A sum of squares for a compass model on a graph of six sites and six bonds

Each site has a spin ½ with Pauli matrices X, Y, Z, and a string is a product of these. Enclose the lowest eigenvalue E₀ of
  (a) H = X₁X₂ + Z₂Z₃ + Y₂Y₄ + Z₂Z₅ + X₂X₆ + Y₅Y₆
  (b) H = −2Z₁Z₂ − X₂X₃ − 2X₂X₄ − Y₂Y₅ − Z₂Z₆ − 2X₅X₆
  (c) H = −X₁X₂ − Z₂Z₃ − 2X₂X₄ − 2Y₂Y₅ − Z₂Z₆ − X₅X₆

Bounds are rounded outwards (lower ones down, upper ones up). Unless stated otherwise, percentages come from the rounded numbers as printed.

(a) Giving each term its own lowest eigenvalue, E₀ ≥ −6. The aim is to write the energy as a constant plus squares A†A, whose means cannot be negative. In A†A, two strings with real coefficients leave a cross term only if they commute, and a relative factor i reverses that. Take
  A₁ = 1 + 5Z₂Z₅ + iX₂Z₃Y₄ + 3iX₁Y₂Z₅ − 3iX₂Y₄Z₅ + 3Z₃Z₅
    A₁†A₁ = 54 + 10Z₂Z₅ − 10Y₂Z₃Y₄Z₅ + 30X₁X₂ + 30Y₂Y₄ + 30Z₂Z₃
  A₂ = 2 + 5Z₂Z₅ − iX₂Z₃Y₄ + 3iY₂Z₅X₆ − 3iZ₂X₅Y₆
    A₂†A₂ = 48 + 20Z₂Z₅ + 10Y₂Z₃Y₄Z₅ + 30X₂X₆ + 30Y₅Y₆
Let W = A₁†A₁ + A₂†A₂, and compare it with the energy term by term:
operator | coefficient in W | in 30H
X₁X₂ | 30 | 30
Z₂Z₃ | 30 | 30
Y₂Y₄ | 30 | 30
Z₂Z₅ | 10 + 20 = 30 | 30
X₂X₆ | 30 | 30
Y₅Y₆ | 30 | 30
Y₂Z₃Y₄Z₅ | −10 + 10 = 0 | 0
1 | 54 + 48 = 102 | 0
So 30H = W − 102. As ⟨W⟩ ≥ 0, E₀ ≥ −17/5 = −3.4.

For an upper bound, take these blocks side by side (unnormalized, with Z = 1 on ↑):
  5|↑↑⟩ + (−2 − i)|↑↓⟩ + 5|↓↑⟩ + (−2 − i)|↓↓⟩ on sites 1 and 2, with ⟨X₂⟩ = ⟨X₁X₂⟩ = −2/3, ⟨Y₂⟩ = −1/3, ⟨Z₂⟩ = 2/3
  |↓⟩ on site 3, with ⟨Z₃⟩ = −1
  |↑⟩ + i|↓⟩ on site 4, with ⟨Y₄⟩ = 1
  |↑↑⟩ − |↑↓⟩ + 3|↓↑⟩ + 3|↓↓⟩ on sites 5 and 6, with ⟨Z₅⟩ = −4/5, ⟨X₆⟩ = 4/5, ⟨Y₅Y₆⟩ = −3/5
A term's mean is the product of its parts' means in the blocks. This gives ⟨H⟩ = −2/3 + (2/3)·(−1) − 1/3 + (2/3)·(−4/5) + (−2/3)·(4/5) − 3/5 = −10/3 ≤ −3.3333.

Hence −3.4 ≤ E₀ ≤ −3.3333, a gap of 2.0% of the trial energy's depth below the spectrum's mean (at 0). Numerically (uncertified) E₀ ≈ −3.3603, so the lower bound has 60% of the slack. Of the unrounded lower bound's slack in the ground state, in shares rounded to add up, the squares in turn hold 52%, 48%.

(b) Term by term, E₀ ≥ −9. Take
  A₁ = 4 − 10Z₂Z₆ + 2iZ₁Y₂X₄ − 3iX₂Y₅Z₆ + 10iZ₂X₅Y₆ − X₃X₄
    A₁†A₁ = 230 − 80Z₂Z₆ − 8X₃X₄ − 40Z₁X₂X₄Z₆ − 60Y₂Y₅ − 200X₅X₆ + 20Z₂X₃X₄Z₆
  A₂ = X₂X₄ − 6Z₂Z₆ + 2iY₂X₃Z₆ + 4iY₂X₄Z₆ − iX₂Y₅Z₆ + 4Z₁Z₆
    A₂†A₂ = 74 − 4Z₂X₃X₄Z₆ − 8Z₂Z₆ + 8Z₁X₂X₄Z₆ − 24X₂X₃ − 48X₂X₄ − 12Y₂Y₅ − 48Z₁Z₂ + 16X₃X₄
Let W = A₁†A₁ + 5A₂†A₂:
operator | in W | in 120H
Z₁Z₂ | 5·(−48) = −240 | −240
X₂X₃ | 5·(−24) = −120 | −120
X₂X₄ | 5·(−48) = −240 | −240
Y₂Y₅ | −60 + 5·(−12) = −120 | −120
Z₂Z₆ | −80 + 5·(−8) = −120 | −120
X₅X₆ | −200 | −240
X₃X₄ | −8 + 5·16 = 72 | 0
Z₁X₂X₄Z₆ | −40 + 5·8 = 0 | 0
Z₂X₃X₄Z₆ | 20 + 5·(−4) = 0 | 0
1 | 230 + 5·74 = 600 | 0
So 120H = W − 600 − 40X₅X₆ − 72X₃X₄. As ⟨W⟩ ≥ 0 and no string's mean exceeds 1 in size, E₀ ≥ (−600 − 40 − 72)/120 = −89/15 ≥ −5.9334.

For an upper bound, start from the uniform mixture with X₂X₃ = X₂X₄ = X₅X₆ = 1. With c = cos θ and s = sin θ, U = exp(iθG/2) has U†PU = cP + i·sPG if P anticommutes with G. Apply U in turn for
  G = Z₁Y₂X₄, c₁ = 4/5, s₁ = 3/5
  G = Z₂X₅Y₆, c₂ = 40/41, s₂ = 9/41
  G = Y₂Z₅X₆, c₃ = 40/41, s₃ = −9/41
Only products of the fixed strings have nonzero means in the starting state, so ⟨Z₁Z₂⟩ = s₁c₃ = 24/41, ⟨X₂X₃⟩ = ⟨X₂X₄⟩ = c₁c₂c₃ = 1280/1681, ⟨Y₂Y₅⟩ = −c₂s₃ = 360/1681, ⟨Z₂Z₆⟩ = s₂ = 9/41, ⟨X₅X₆⟩ = c₂c₃ = 1600/1681. This gives ⟨H⟩ = −2·(24/41) − 1280/1681 − 2·(1280/1681) − 360/1681 − 9/41 − 2·(1600/1681) = −9737/1681 ≤ −5.7923.

Hence −5.9334 ≤ E₀ ≤ −5.7923, a gap of 2.4% of the trial energy's depth below the spectrum's mean (at 0). Numerically E₀ ≈ −5.8281, so the lower bound has 75% of the slack. The squares hold 20%, 61%, and the leftover terms 19%.

(c) Term by term, E₀ ≥ −8. Take
  A₁ = 2 − 2Z₂Z₆ − 2X₅X₆ + iY₂Z₅X₆ + iX₁Y₂Z₆ − iX₂Y₅Z₆
    A₁†A₁ = 15 − 8Z₂Z₆ − 8X₅X₆ − 4X₁X₂ − 8Y₂Y₅ − 4X₁Y₂X₅Y₆
  A₂ = 1 − 6X₁X₂ − 2iX₁Y₂Z₃ + 2iX₁Z₂Y₅ − iZ₂X₅Y₆ + 4X₁X₄
    A₂†A₂ = 62 − 12X₁X₂ + 8X₁X₄ − 24Z₂Z₃ − 24Y₂Y₅ + 12X₁Y₂X₅Y₆ − 48X₂X₄
Let W = 3A₁†A₁ + A₂†A₂:
operator | in W | in 24H
X₁X₂ | 3·(−4) − 12 = −24 | −24
Z₂Z₃ | −24 | −24
X₂X₄ | −48 | −48
Y₂Y₅ | 3·(−8) − 24 = −48 | −48
Z₂Z₆ | 3·(−8) = −24 | −24
X₅X₆ | 3·(−8) = −24 | −24
X₁Y₂X₅Y₆ | 3·(−4) + 12 = 0 | 0
X₁X₄ | 8 | 0
1 | 3·15 + 62 = 107 | 0
So 24H = W − 107 − 8X₁X₄. Thus E₀ ≥ (−107 − 8)/24 = −115/24 ≥ −4.7917.

For an upper bound, start from the uniform mixture with X₁X₂ = X₂X₄ = X₅X₆ = 1. Apply U in turn for
  G = X₁Z₂Y₅, c₁ = 15/17, s₁ = −8/17
  G = X₁Y₂Z₃, c₂ = 24/25, s₂ = 7/25
  G = Z₂X₅Y₆, c₃ = 24/25, s₃ = 7/25
Then ⟨X₁X₂⟩ = ⟨X₂X₄⟩ = c₁c₂c₃ = 1728/2125, ⟨Z₂Z₃⟩ = c₁s₂ = 21/85, ⟨Y₂Y₅⟩ = −s₁ = 8/17, ⟨Z₂Z₆⟩ = c₁s₃ = 21/85, ⟨X₅X₆⟩ = c₁c₃ = 72/85. This gives ⟨H⟩ = −1728/2125 − 21/85 − 2·(1728/2125) − 2·(8/17) − 21/85 − 72/85 ≤ −4.7218.

Hence −4.7917 ≤ E₀ ≤ −4.7218, a gap of 1.5% of the trial energy's depth below the spectrum's mean (at 0). Numerically E₀ ≈ −4.7574, so the upper bound has 51% of the slack. The squares hold 64%, 36%, and the leftover terms 0%.